Bounds on the magnetization of the extended Hubbard model of polyfuran

An infinite chain of C4H2O units is modelled by one π orbital on each of the sites A, B, C, D (carbon); E (two-coordinate oxygen). Each cell's bonds, with the far end's cell offset in brackets, are of four types:
  α: A–B, C–D, with t = 2.6
  β: B–C, with t = 2.2
  γ: D–A(1), with t = 2.2
  δ: A–E, D–E, with t = 1.8
Coordination numbers are 3 for A and D, and 2 for B, C and E.

  H = Σ_bonds [−t T_ij + V q_i q_j] + Σ_sites [(U/2) q_i² + ε q_i],

with T_ij = Σ_σ (c†_iσ c_jσ + h.c.) and q_i = n_i − Z_i. Here V = 3 and U = 8; ε = 0, Z = 1 on A, B, C and D; ε = −2, Z = 2 on E. Energies are in eV. There are n = 6/5 electrons per site, or 6 per cell. Let m be twice the total Sᶻ per site, and e(m) the lowest energy per site at that m. How large can m be in a ground state, with and without a field term −b m?

Bounds are rounded outwards (lower ones down, upper ones up), and the lines' intercepts down; a tiny safety margin can shift even round values. Percentages come from the printed numbers, and the percentage of saturation is rounded up.

Lower bounds come from Anderson's argument. In a symmetry-averaged state equivalent terms have equal means, so one cell of H − μ Σ q_i − 2bSᶻ has the same mean as any cluster operator h with the same total coefficient for each type of term. That mean is at least the lowest level of h over all particle numbers, or the sum of these if several clusters share h. The equivalent sites are A ~ D and B ~ C. The coefficients are optimized on the sites C0 D0 E0 A1 (I) and A0 B0 C0 D0 (II), and then on D0 A1 B1 C1 D1 E1 A2, in 2 s a point. Sites are named by position, so B1 is site B of cell 1. Upper bounds are from matrix-product states of bond dimension up to 56. The gap between the two is given relative to the energy 1.804 that the lowest trial state gains over uncorrelated sites, filled at random so as to minimize just the on-site terms. These have energy 0.

At m = 1/5, with sites numbered from 1 as listed, the coefficients on four sites, at μ = 0.56 and b = 1.34, round to
  h on I = −2.03 T_12 − 2.2 T_24 − 3.6 T_23 + 7.72 q_2² + 0.42 q_4² + 1.22 q_1² + 4 q_3² + 4.88 q_1 q_2 + 3 q_2 q_4 + 6 q_2 q_3 − 2.56 q_3 − 0.98 q_2 − 0.13 q_4 − 0.21 q_1 − 2.64 Sᶻ_2 − 0.24 Sᶻ_4 − 0.18 Sᶻ_1 − 2.68 Sᶻ_3.
  h on II = −3.17(T_12 + T_34)/2 − 2.2 T_23 − 0.14(q_1² + q_4²)/2 + 6.78(q_2² + q_3²)/2 + 1.12(q_1 q_2 + q_3 q_4)/2 + 3 q_2 q_3 − 0.01(q_1 + q_4)/2 − 0.91(q_2 + q_3)/2 − 2.48(Sᶻ_1 + Sᶻ_4)/2 − 5.18(Sᶻ_2 + Sᶻ_3)/2.
With 0, 1, 2, … electrons the lowest levels are about 51.68, 20.10, 2.43, −4.80, −5.532, −5.537, −5.532, −1.50, 15.92 on I; 11.68, 0.53, −3.96, −5.748, −5.777, −5.774, −4.14, −0.42, 9.84 on II. The proved minima give e ≥ [−5.5367 − 5.7766 + 1.34]/5 ≥ −1.995. A separate certificate, not shown, has less rounded coefficients, and its own minima over all particle numbers give −1.994.

At m = 2/3, the coefficients on four sites, at μ = 0.44 and b = 3.23, round to
  h on I = −3.47 T_12 − 2.2 T_24 − 3.6 T_23 + 8.9 q_2² − 0.84 q_4² + 2.38 q_1² + 4 q_3² + 3.84 q_1 q_2 + 3 q_2 q_4 + 6 q_2 q_3 − 2.44 q_3 + 0.23 q_2 − 0.67 q_4 − 0.65 q_1 − 7.84 Sᶻ_2 − 2.97 Sᶻ_4 − 3.98 Sᶻ_1 − 6.46 Sᶻ_3.
  h on II = −1.73(T_12 + T_34)/2 − 2.2 T_23 − 0.06(q_1² + q_4²)/2 + 5.62(q_2² + q_3²)/2 + 2.16(q_1 q_2 + q_3 q_4)/2 + 3 q_2 q_3 − 0.44(q_1 + q_4)/2 − 0.23(q_2 + q_3)/2 − 2.11(Sᶻ_1 + Sᶻ_4)/2 − 8.94(Sᶻ_2 + Sᶻ_3)/2.
The levels are about 51.25, 17.83, 1.20, −6.28, −8.815, −8.807, −8.804, −5.50, 16.19 on I; 11.39, −0.13, −4.48, −5.10, −5.525, −5.522, −5.33, −1.24, 10.05 on II. The proved minima give e ≥ [−8.8150 − 5.5251 + 3.23 × 10/3]/5 ≥ −0.715. A separate certificate with less rounded coefficients gives −0.713.

The table's other lower bounds, including all those on 7 sites, come from separate certificates that are not shown. Unless stated otherwise, what follows uses the better lower bound in each row. Full polarization is m = 4/5. Each certificate holds at every m, as a line of slope b below e(m).
m | lower bound, 4 sites | lower bound, 7 sites | upper bound | gap | the better bound's line
0 | −2.164 | −1.906 | −1.804 | 5.7% | −1.906
1/5 | −1.994 | −1.689 | −1.575 | 6.3% | −2.003 + 1.566m
2/5 | −1.553 | −1.246 | −1.187 | 3.3% | −2.286 + 2.6m
8/15 | −1.136 | −0.899 | −0.865 | 1.9% | −2.293 + 2.613m
3/5 | −0.926 | −0.723 | −0.700 | 1.3% | −2.315 + 2.652m
2/3 | −0.713 | −0.546 | −0.531 | 0.83% | −2.314 + 2.652m
4/5 | −0.246 | −0.192 | −0.190 | 0.11% | –
At full polarization any large enough b will do, so no line is listed.

Without a field, no line may lie above a trial energy at the ground state's m. Here the state with m = 0 reaches −1.804, so m ≤ (−1.804 + 2.003)/1.566 ≤ 0.13. That is 17% of saturation at most. By convexity and spin reversal e(0) is the minimum, so full polarization costs at least −0.192 + 1.804 = 1.612 and at most −0.190 + 1.906 = 1.716 eV per site. To beat the state with m = 2/3, saturation needs b ≥ (−0.192 + 0.531)/(2/15) ≥ 2.542.

In a field, m minimizes e − bm. A line a + sm and a trial value Φ of e − bm then require a + (s − b)m ≤ Φ.
  At b = 0.5 the state with m = 0 reaches −1.804, so m ≤ (−1.804 + 2.003)/(1.566 − 0.5) ≤ 0.19.
  At b = 1.1 the state with m = 0 reaches −1.804, so m ≤ (−1.804 + 2.286)/(2.6 − 1.1) ≤ 0.33.
  At b = 1.6 the state with m = 1/5 reaches −1.895, so m ≤ (−1.895 + 2.286)/(2.6 − 1.6) ≤ 0.40.
  At b = 2.1 the state with m = 2/5 reaches −2.027, so m ≥ (−2.027 + 1.906)/(0 − 2.1) ≥ 0.05 and m ≤ (−2.027 + 2.286)/(2.6 − 2.1) ≤ 0.52.

Convexity also brackets the field that holds a given m between chords:
  m = 1/5: b ≥ (−1.689 + 1.804)/0.2 ≥ 0.57 and b ≤ (−0.865 + 1.689)/(1/3) ≤ 2.48
  m = 2/5: b ≥ (−1.246 + 1.575)/0.2 ≥ 1.64 and b ≤ (−0.190 + 1.246)/0.4 ≤ 2.64
  m = 8/15: b ≥ (−0.899 + 1.187)/(2/15) ≥ 2.16 and b ≤ (−0.190 + 0.899)/(4/15) ≤ 2.66
  m = 3/5: b ≥ (−0.723 + 1.187)/0.2 ≥ 2.32 and b ≤ (−0.190 + 0.723)/0.2 ≤ 2.67
  m = 2/3: b ≥ (−0.546 + 1.187)/(4/15) ≥ 2.40 and b ≤ (−0.190 + 0.546)/(2/15) ≤ 2.67